A moment hierarchy for spins 5/2 on a pair of 5-rings joined through a linking site

All 11 sites have spin s = 5/2. H = Σ J Sᵢ·Sⱼ over 12 bonds:
J = 1 on 1–2, 1–5, 1–11, 2–3, 3–4, 4–5, 6–7, 6–10, 6–11, 7–8, 8–9, 9–10
It has 3.6×10⁸ states and 8 site symmetries. Enclose its ground-state energy E₀.

Bounds are rounded outwards (lower ones down, upper ones up). Gaps and percentages come from the printed bounds.

Luttinger–Tisza. As a matrix, J + diag(μ) ⪰ 0 for μ = 2.62 on {1,6}, 1.62 on {2,3,4,5,7,8,9,10} and 2 on {11}. Then H + ½Σ μSᵢ² is a sum of squares, and E₀ ≥ −½Σ μ s(s+1) = −½(2×2.62×8.75 + 8×1.62×8.75 + 2×8.75) ≥ −88.375. With s² instead, unentangled states have ⟨H⟩ ≥ −63.125.

Or split H into solvable pieces and their symmetry images, and add up the minima. S(A) sums the spins on the sites A:
  0.5 S₁·S(2,5,11) ≥ −0.5×(5/2)×(15/2 + 1) = −10.625; likewise S₆·S(7,10,11)
  0.5 S₂·S(1,3) ≥ −0.5×(5/2)×(5 + 1) = −7.5; likewise S₅·S(1,4), S₇·S(6,8) and S₁₀·S(6,9)
  0.5 S₃·S(2,4) ≥ −0.5×(5/2)×(5 + 1) = −7.5; likewise S₄·S(3,5), S₈·S(7,9) and S₉·S(8,10)
  0.5 S₁₁·S(1,6) ≥ −0.5×(5/2)×(5 + 1) = −7.5
Pairs in several pieces get their full J: 2×0.5 = 1 on 1–2, 1–11, 2–3, 3–4 (and pairs equivalent by symmetry). So E₀ ≥ −2×10.625 − 4×7.5 − 4×7.5 − 7.5 = −88.75. Luttinger–Tisza's optimum would make 0.5 S₁₁·S(1,6) ≈ −8.7, below its minimum.

From above, couple spins of sizes a and b to c (a ⊗ b → c), step by step. In a coupled state Sᵢ acts as gᵢS(A) (projection theorem), with g = 1 at first. Joining A to B adds the energy K times the product S(A)·S(B), where K = Σ J gᵢgⱼ over the bonds between them:
  Align S(2,4) to 5: g = 1/2.
  Align S(6,8) to 5: g = 1/2.
  S(2,4) with S₃, 5 ⊗ 5/2 → 5/2: product (8.75 − 30 − 8.75)/2 = −15, K = 2×1×(1/2) = 1, energy −15; g scales by (30 − 15)/8.75 = 12/7 and −5/7.
  S₉ with S₁₀, 5/2 ⊗ 5/2 → 2: product (6 − 8.75 − 8.75)/2 = −5.75, K = 1, energy −5.75; g scales by 1/2 and 1/2.
  S(2,3,4) with S₅, 5/2 ⊗ 5/2 → 2: product (6 − 8.75 − 8.75)/2 = −5.75, K = 1×(6/7) = 6/7, energy −69/14; g scales by 1/2 and 1/2.
  S(2,3,4,5) with S₁₁, 2 ⊗ 5/2 → 9/2: product (24.75 − 6 − 8.75)/2 = 5, K = 0, energy 0; g scales by (6 + 5)/24.75 = 4/9 and 5/9.
  S₁ with S(2,3,4,5,11), 5/2 ⊗ 9/2 → 2: product (6 − 8.75 − 24.75)/2 = −13.75, K = 1×(4/21) + 1×(2/9) + 1×(5/9) = 61/63, energy −3355/252; g scales by (8.75 − 13.75)/6 = −5/6 and 11/6.
  S₇ with S(9,10), 5/2 ⊗ 2 → 9/2: product (24.75 − 8.75 − 6)/2 = 5, K = 0, energy 0; g scales by (8.75 + 5)/24.75 = 5/9 and 4/9.
  S(1…5,11) with S(7,9,10), 2 ⊗ 9/2 → 13/2: product (48.75 − 6 − 24.75)/2 = 9, K = 0, energy 0; g scales by (6 + 9)/48.75 = 4/13 and 9/13.
  S(1…5,7,9,10,11) with S(6,8), 13/2 ⊗ 5 → 3/2: product (3.75 − 48.75 − 30)/2 = −37.5, K = 2×1×(5/13)×(1/2) + 2×1×(2/13)×(1/2) + 1×(110/351)×(1/2) = 244/351, energy −3050/117.
So E₀ ≤ −15 − 5.75 − 69/14 − 3355/252 − 3050/117 < −65.060, with S = 3/2.

Matrix-product states of spin 3/2 keeping 10, 30 and 100 multiplets (1 s) certify E₀ ≤ −74.451, −74.521 and −74.521. From below, minimize ⟨H⟩ over moments that obey ⟨O†O⟩ ≥ 0 for O in a growing span of operators, and two commutator conditions that any ground state meets. Quadratics are Sᵢ·Sⱼ, Sᵢ×Sⱼ and the symmetric traceless tensors SᵢᵃSⱼᵇ (also with i = j). Gaps are relative to the best trial energy, −74.521:
  the identity and the 11 spins, which is Luttinger–Tisza with the best μ (15 moments, <0.1 s): E₀ ≥ −88.290, gap 18%
  + quadratics on the 12 bonds (97 moments, <0.1 s): E₀ ≥ −77.076, gap 3.4%
  + quadratics on 27 pairs within distance 2 (211 moments, 0.1 s): E₀ ≥ −75.218, gap 0.94%
  + quadratics on all 55 pairs (298 moments, 0.3 s): E₀ ≥ −75.052, gap 0.71%
  + ⟨[H, Sᵢ·Sⱼ×Sₖ]⟩ = 0 (298 moments, 0.2 s): E₀ ≥ −75.019, gap 0.67%
  + ⟨[O†, [H, O]]⟩ ≥ 0 (298 moments, 0.7 s): E₀ ≥ −74.961, gap 0.59%
  + Sᵢ(Sⱼ·Sₖ) and Sᵢ·Sⱼ×Sₖ on connected sites (668 moments, 1 s): E₀ ≥ −74.690, gap 0.23%
So −6.7900 ≤ E₀/11 ≤ −6.7746. Entanglement gains at least −63.125 + 74.521 = 11.396, and the enclosure's width, 0.169, is 1.5% of that.

The quadratics gain 13.238 in reaching −75.052. That bound falls to −76.334 (10% of the gain lost) without Sᵢ·Sⱼ, falls to −85.818 (81% of the gain lost) without Sᵢ×Sⱼ and barely changes without the tensors.

Uncertified mean ⟨Sᵢ·Sⱼ⟩ in the last relaxation (trial state in brackets), for 37 of the 55 pairs:
  distance 1: −5.64 (−5.48) on 4 pairs like 1–2, −6.93 (−6.96) on 2 pairs like 1–11, −6.57 (−6.88) on 4 pairs like 2–3, −5.99 (−5.58) on 2 pairs like 3–4
  distance 2: 2.02 (2.23) on 4 pairs like 1–3, 5.27 (5.29) on 1–6, 2.03 (1.98) on 4 pairs like 2–4
  distance 3: −3.93 (−3.81) on 4 pairs like 1–7
  distance 4: 1.56 (1.73) on 4 pairs like 1–8
  distance 5: −1.19 (−1.28) on 8 pairs like 2–8
The pieces' gap of 19% arises as the trial state's unrounded correlations give 0.5 S₁·S(2,5,11) ≈ −9.0 against −10.625, 0.5 S₂·S(1,3) ≈ −6.2 against −7.5, 0.5 S₃·S(2,4) ≈ −6.2 against −7.5 and 0.5 S₁₁·S(1,6) ≈ −6.96 against −7.5.

With ⟨H⟩ at most the trial energy, quadratics and commutators certify that in any ground state ⟨Sᵢ·Sⱼ⟩, averaged over the 4 pairs like 1–2, is in [−6.12, −5.05], out of [−8.75, 6.25]. Likewise 1.3 ≤ S(S+1) ≤ 14.3, so the total spin is between 3/2 and 5/2.